The transverse-field Ising model on a polyhedron of 8 triangles and 10 quadrilaterals, at Γ = 0.5

With Pauli matrices on 16 sites, H = C − Γ Σ Xᵢ and C = Σ J ZᵢZⱼ over 32 bonds:
J = −1 on the path 1–2–…–16, 1–10, 1–15, 2–4, 2–16, 3–6, 3–10, 4–16, 5–14, 6–9, 6–10, 7–14, 8–12, 8–13, 9–12, 11–15, 13–15, 14–16
Bound the lowest energy E₀.

Bounds are rounded outwards (lower ones down, upper ones up), and the values g(b) are rounded down before they are summed. Errors come from the printed bounds.

C is least, −32, in 2 configurations, such as all up. So −32 − 16×0.5 = −40 ≤ E₀ ≤ −32. Give each site half of its bonds' energy, of size at most ½Σ|J|. Xᵢ anticommutes with that, so E₀ ≥ −4×√(0.5² + 1.5²) − 8×√(0.5² + 2²) − 4×√(0.5² + 2.5²) ≥ −33.016.

No off-diagonal element is positive, so E₀ ≥ min Hψ/ψ over configurations, for any ψ > 0 (Barta). Take ψ = r^(C/2) with r = 0.562. If flipping site i raises C by 2bᵢ, then Hψ/ψ = Σ g(bᵢ) with g(b) = −b/2 − 0.5×0.562ᵇ, which is at least −2.529 at b = 5, −2.05 at 4, −1.589 at 3, −1.158 at 2, −0.781 at 1, −0.5 at 0, −0.39 at −1, −0.584 at −2, −1.317 at −3, −3.013 at −4, −6.419 at −5. The worst configuration at 8 of the 26 values of C:
C | configurations | down spins of the worst | Hψ/ψ
−32 | 2 | {} | 4g(5) + 8g(4) + 4g(3) ≥ −32.872
−26 | 8 | {1} | 2g(5) + 7g(4) + 5g(3) + g(2) + g(−3) ≥ −29.828
−24 | 16 | {2} | 4g(5) + 4g(4) + 3g(3) + 3g(2) + g(1) + g(−4) ≥ −30.351
−12 | 1176 | {6,14} | 4g(4) + 4g(3) + 4g(2) + 2g(−1) + 2g(−5) ≥ −32.806
−4 | 6920 | {4,6,14} | 2g(4) + 4g(3) + 3g(2) + 2g(0) + g(−1) + g(−3) + g(−4) + 2g(−5) ≥ −32.488
−2 | 8384 | {1,2,6,14} | 2g(4) + g(3) + 3g(2) + 2g(1) + 2g(0) + 3g(−1) + g(−2) + 2g(−5) ≥ −26.317
6 | 5736 | {2,4,6,11,14} | g(4) + 3g(2) + 3g(1) + g(−1) + 4g(−2) + 2g(−3) + 2g(−5) ≥ −26.065
24 | 2 | {2,4,6,8,10,12,14,15} | 4g(−2) + 8g(−3) + 4g(−4) ≥ −24.924
The other 18 values of C give at least −32.422, so Barta's bound is E₀ ≥ −32.872.

The eigenvector certifies −32.51692 ≤ E₀ ≤ −32.51691. It has mean X ≈ 0.13, and weight ≈ 0.93 on the 2 minima of C. Optimized Barta and Rayleigh bounds, with sizes counted after symmetry, and errors from that upper end relative to the 0.51691 that it gains below −32:
  log ψ ∝ C (1 parameter, 0.2 s): −32.864 (67%) and −32.429 (17%)
  a weight per bond (6 parameters, 0.2 s): −32.769 (49%) and −32.448 (13%)
  + ZᵢZⱼ at distance 2 (16 parameters, 0.3 s): −32.536 (3.7%) and −32.5086 (1.6%)
  + all ZᵢZⱼ (26 parameters, 0.3 s): −32.529 (2.3%) and −32.5123 (0.89%)
  + any function of each bᵢ (34 parameters, 2 s): −32.51737 (0.089%) and −32.51672 (0.037%)
Minimizing ⟨H⟩ subject only to ⟨O†O⟩ ≥ 0 needs no enumeration. It gives −32.577 (12%; 82 moments) with O spanned by 1 and single Paulis, −32.577 (12%; 206 moments, 0.2 s) with bond ZZ too and −32.51724 (0.064%; 1577 moments, 5 s) with all bond strings.

The two simple lower bounds at other fields, each retuned:
Γ | anticommutation ≥ | r | Barta ≥ | E₀ ≤
0.25 | −32.26 | 0.485 | −32.26 | −32.12
1 | −35.87 | 0.662 | −35.21 | −34.07
3 | −57.89 | 0.8437 | −56.51 | −51.67
10 | −163.27 | 0.9503 | −162.58 | −160.83